Building the Kantorovich potential of three electrons on 11 sites of a triangular lattice

A finite lattice model has three electrons, at most one per site. Along two unit vectors at 60°, the sites are A (0,0), B (1,0), C (2,0), D (3,0), E (4,0), F (0,1), G (1,1), H (2,1), J (3,1), K (1,2), L (2,2):

  A B C D E
   F G H J
      K L

The gate-screened pair energy 100(1/r − 1/√(r² + 16)) is rounded to w = 76, 35, 28, 17, 13, 10, 9, 7 at squared distances r² = 1, 3, 4, 7, 9, 12, 13, 16. The mean occupations are ρ = A 0.35, B 0.2, C 0.25, D 0.35, E 0.15, F 0.15, G 0.45, H 0.15, J 0.3, K 0.4, L 0.25. A plan is a mixture of configurations (lists of occupied sites) with these means, and V is the least mean repulsion of any plan. No quantum state with these occupations has less.

The pair energies are
   B  C  D  E  F  G  H  J  K  L
A 76 28 13  7 76 35 17  9 17 10
B    76 28 13 76 76 35 17 28 17
C       76 28 35 76 76 35 35 28
D          76 17 35 76 76 28 35
E              9 17 35 76 17 28
F                76 28 13 35 17
G                   76 28 76 35
H                      76 76 76
J                         35 76
K                            76

Given any potential u on the sites, call a configuration's repulsion minus its sum of u its net energy. If c is the lowest of the 165 net energies, averaging gives V ≥ c + Σ u_i ρ_i. Start from the Hartree potential Σ_{j≠i} w_ij ρ_j, rounded: u = A 70, B 129, C 138, D 113, E 90, F 118, G 132, H 174, J 112, K 113, L 113. The lowest are BEH, EFH, with c = 83 − 129 − 90 − 174 = −310, so V ≥ −310 + 348.1 = 38.1.

If every lowest configuration has at most k electrons in a set S, but ρ(S) > k, raising u on S by δ gains δ(ρ(S) − k), until a fuller configuration ties. Each step scans many sets for an S with a large gain. It lists the configurations that are lowest, then one that ties with them soonest and its present net energy. A site written twice counts double, and is raised by 2δ.
1. S = AGK has ρ = 1.2 but gets none from BEH, EFH. AGH has 2 there, at 128 − 70 − 132 − 174 = −248, so δ = 62/2 = 31. Now u = (101, 129, 138, 113, 90, 118, 163, 174, 112, 144, 113), c = −310, V ≥ 75.3.
2. S = CDL has ρ = 0.85 but gets none from AGH, BEH, EFH. ACK has 1 there, at 80 − 101 − 138 − 144 = −303, so δ = 7. Now u = (101, 129, 145, 120, 90, 118, 163, 174, 112, 144, 120), c = −310, V ≥ 81.25.
3. S = CDEGJL has ρ = 1.75 but gets 1 from ACK, AGH, BEH, EFH. AGJ has 2 there, at 72 − 101 − 163 − 112 = −304, so δ = 6. Now u = (101, 129, 151, 126, 96, 118, 169, 174, 118, 144, 126), c = −316, V ≥ 85.75.
4. S = EJKL has ρ = 1.1 but gets at most 1 from ACK, AGH, AGJ, AGL, BEH, DGL, EFH. BEK has 2 there, at 58 − 129 − 96 − 144 = −311, so δ = 5. Now u = (101, 129, 151, 126, 101, 118, 169, 174, 123, 149, 131), c = −321, V ≥ 86.25.
5. S = CDHJ has ρ = 1.05 but gets at most 1 from ACK, AGJ, AGL, BEH, BEK, BJK, CEK, DGL, EFH, EGL. CJK has 2 there, at 105 − 151 − 123 − 149 = −318, so δ = 3. Now u = (101, 129, 154, 129, 101, 118, 169, 177, 126, 149, 131), c = −324, V ≥ 86.4.
6. S = ABDF has ρ = 1.05 but gets at most 1 from ACK, AGJ, BEH, BJK, CEK, CJK, DGL, EFH. BDK has 2 there, at 84 − 129 − 129 − 149 = −323, so δ = 1. Now u = (102, 130, 154, 130, 101, 119, 169, 177, 126, 149, 131), c = −325, V ≥ 86.45.
7. S = BCFG has ρ = 1.05 but gets 1 from ACK, AGJ, BDK, BEH, BJK, DGL, EFH. CFL has 2 there, at 80 − 154 − 119 − 131 = −324, so δ = 1. Now u = (102, 131, 155, 130, 101, 120, 170, 177, 126, 149, 131), c = −326, V ≥ 86.5.
8. S = CDEJ has ρ = 1.05 but gets 1 from ACK, AGJ, BDK, BEH, BJK, CFL, DGL, EFH. CEK has 2 there, at 80 − 155 − 101 − 149 = −325, so δ = 1. Now u = (102, 131, 156, 131, 102, 120, 170, 177, 127, 149, 131), c = −327, V ≥ 86.55.
9. S = BCFGGHK has ρ = 2.05 but gets 2 from ACK, AGJ, BDK, BEH, BJK, CEK, CFL, CJK, DGL, EFH. AGH has 3 there, at 128 − 102 − 170 − 177 = −321, so δ = 6. Now u = (102, 137, 162, 131, 102, 126, 182, 183, 127, 155, 131), c = −339, V ≥ 86.85.

The lowest configurations can now be mixed into ρ, and such a plan attains the bound:
probability | configuration | repulsion | sum of u
0.2 | AGJ | 35 + 9 + 28 = 72 | 411
0.2 | DGL | 35 + 35 + 35 = 105 | 444
0.15 | ACK | 28 + 17 + 35 = 80 | 419
0.15 | BDK | 28 + 28 + 28 = 84 | 423
0.1 | EFH | 9 + 35 + 28 = 72 | 411
0.05 | BJK | 17 + 28 + 35 = 80 | 419
0.05 | CFL | 35 + 28 + 17 = 80 | 419
0.05 | CJK | 35 + 35 + 35 = 105 | 444
0.05 | EGH | 17 + 35 + 76 = 128 | 467
Hence V = 0.2·72 + 0.2·105 + 0.15·80 + 0.15·84 + 0.1·72 + 0.05·80 + 0.05·80 + 0.05·105 + 0.05·128 = 86.85, which is 87.11 below the mean field, Σ_{i<j} w_ij ρ_i ρ_j ≈ 173.96. Relative to that 87.11, the gap was 56% initially, 6.4% after step 2, 0.52% after step 5, 0.40% after step 7 and 0.34% after step 8.